Ground state of a quantum tree with seven Dirichlet ends

The wires are BE, EO, GO of length 1; BC, BD, EF, GH, CO, FO of length 2; AB, FG, CO, DO, DO of length 4. On each, the Hamiltonian is −d²/dx². At an end marked O, ψ = 0. At the vertices A to H, ψ is continuous and its outgoing slopes add up to zero. Bound the lowest level λ₁.

Bounds are rounded outwards (lower ones down, upper ones up), and the tabulated energies are rounded up. Gaps come from the printed bounds.

The total length is 35, and cutting AB or GH would isolate a part from O, so rearrangement onto an interval with one free end gives λ₁ ≥ π²/4900 ≥ 0.00201.

The torsion function w solves −w″ = 1. Its vertex values, named after the vertices, obey Σ(own − neighbour's)/ℓ = Σℓ/2, summed over a vertex's wires, of lengths ℓ:

A − B = 8
−A + 9B − 2C − 2D − 4E = 18
−2B + 5C = 16
−B + 2D = 10
−2B + 5E − F = 4
−2E + 5F − G = 16
−F + 7G − 2H = 14
−G + H = 2

So (A, B, C, D, E, F, G, H) = (4680, 2720, 1872, 2585, 1619, 1675, 1217, 1707)/245.

wire | ℓ | w, with x from the first end | maximum | ∫w | ∫w²
AB | 4 | 936/49 − x²/2 | 936/49 at A | 65.741 | 1103.24
BC | 2 | 544/49 − 179x/245 − x²/2 | 544/49 at B | 19.410 | 190.41
BD | 2 | 544/49 + 71x/98 − x²/2 | 11.36 at x = 71/98 | 22.320 | 249.18
BE | 1 | 544/49 − 1957x/490 − x²/2 | 544/49 at B | 8.938 | 81.58
EF | 2 | 1619/245 + 39x/35 − x²/2 | 7.229 at x = 39/35 | 14.112 | 99.62
FG | 4 | 335/49 + 751x/490 − x²/2 | 8.011 at x = 751/490 | 28.941 | 211.99
GH | 2 | 1217/245 + 2x − x²/2 | 6.967 at H | 12.601 | 80.11
CO | 4 | 1872/245 + 22x/245 − x²/2 | 7.645 at x = 22/245 | 20.615 | 127.13
CO | 2 | 1872/245 − 691x/245 − x²/2 | 7.641 at C | 8.307 | 44.28
DO | 4 | 517/49 − 125x/196 − x²/2 | 517/49 at D | 26.435 | 213.24
DO | 4 | 517/49 − 125x/196 − x²/2 | 517/49 at D | 26.435 | 213.24
EO | 1 | 1619/245 − 2993x/490 − x²/2 | 6.608 at E | 3.387 | 15.11
FO | 2 | 335/49 − 237x/98 − x²/2 | 335/49 at F | 7.503 | 35.99
GO | 1 | 1217/245 − 2189x/490 − x²/2 | 4.967 at G | 2.567 | 8.65

For a positive function, the least value of −w″/w is a lower bound (Barta), so λ₁ ≥ 1/max w ≥ 0.05235. As a trial state, w gives λ₁ ≤ ∫w/∫w² ≈ 267.31/2673.8, at most 0.09998.

Grounding one more vertex (ψ = 0 there) gives a lowest level of at most λ₂. The new torsion function peaks at 222/25 for A, 8 for B, 16.19 for C, 457/30 for D, 460/31 for E, 412/23 for F, 18.91 for G and 19.02 for H. With B grounded it has A = 8, C = 16/5, D = 5, E = 97/55, F = 53/11, G = 251/55, H = 361/55 and peaks at A, so Barta gives λ₂ ≥ 0.125.

With more digits, the energy of w is 267.315/2673.76 ≈ 0.099977, and its variance is 35/2673.76 − 0.099977² ≈ 0.003095. Temple's bound is 0.099977 − 0.003095/(0.125 − 0.099977), which leaves nothing. Each further step solves −v″ = w and replaces w by v. The table gives its energy and variance, and Temple's bound both with λ₂ ≥ 0.125 and with λ₂ ≥ 0.184, which an exact count of levels proves.

step | upper | variance | lower, with 0.125 | with 0.184 | smaller gap/upper | time so far
1 | 0.09998 | 0.003095 | no bound | 0.06314 | 37% | <1 ms
2 | 0.08791 | 0.000329 | 0.07903 | 0.08448 | 3.9% | 2 ms
3 | 0.0854283 | 6.603×10⁻⁵ | 0.08375 | 0.08475 | 0.79% | 5 ms
4 | 0.084923 | 1.34×10⁻⁵ | 0.08458 | 0.08478 | 0.17% | 8 ms

With the bound on λ₂ at 2.17 times the last energy, this converges slowly. On a wire of length ℓ, a solution of energy k² is fixed by its end values, which allows an exact count. The number of levels below k² is Σ⌊kℓ/π⌋ plus the number of negative Gaussian pivots of the vertex matrix with diagonal Σ cot kℓ and off-diagonals −1/sin kℓ.

Here every kℓ is below π, so only the pivots count.

k | pivots, A to H | count
0.2911 | 0.430, 4.05, 2.65, 1.31, 1.09, 0.432, 2.54, 0.218 | 0
0.2912 | 0.430, 4.05, 2.65, 1.31, 1.07, 0.376, 2.13, −0.030 | 1

The count alone gives 0.084739 ≤ λ₁ ≤ 0.084798. The iteration's best lower bound is sharper, so in all 0.08478 ≤ λ₁ ≤ 0.084798.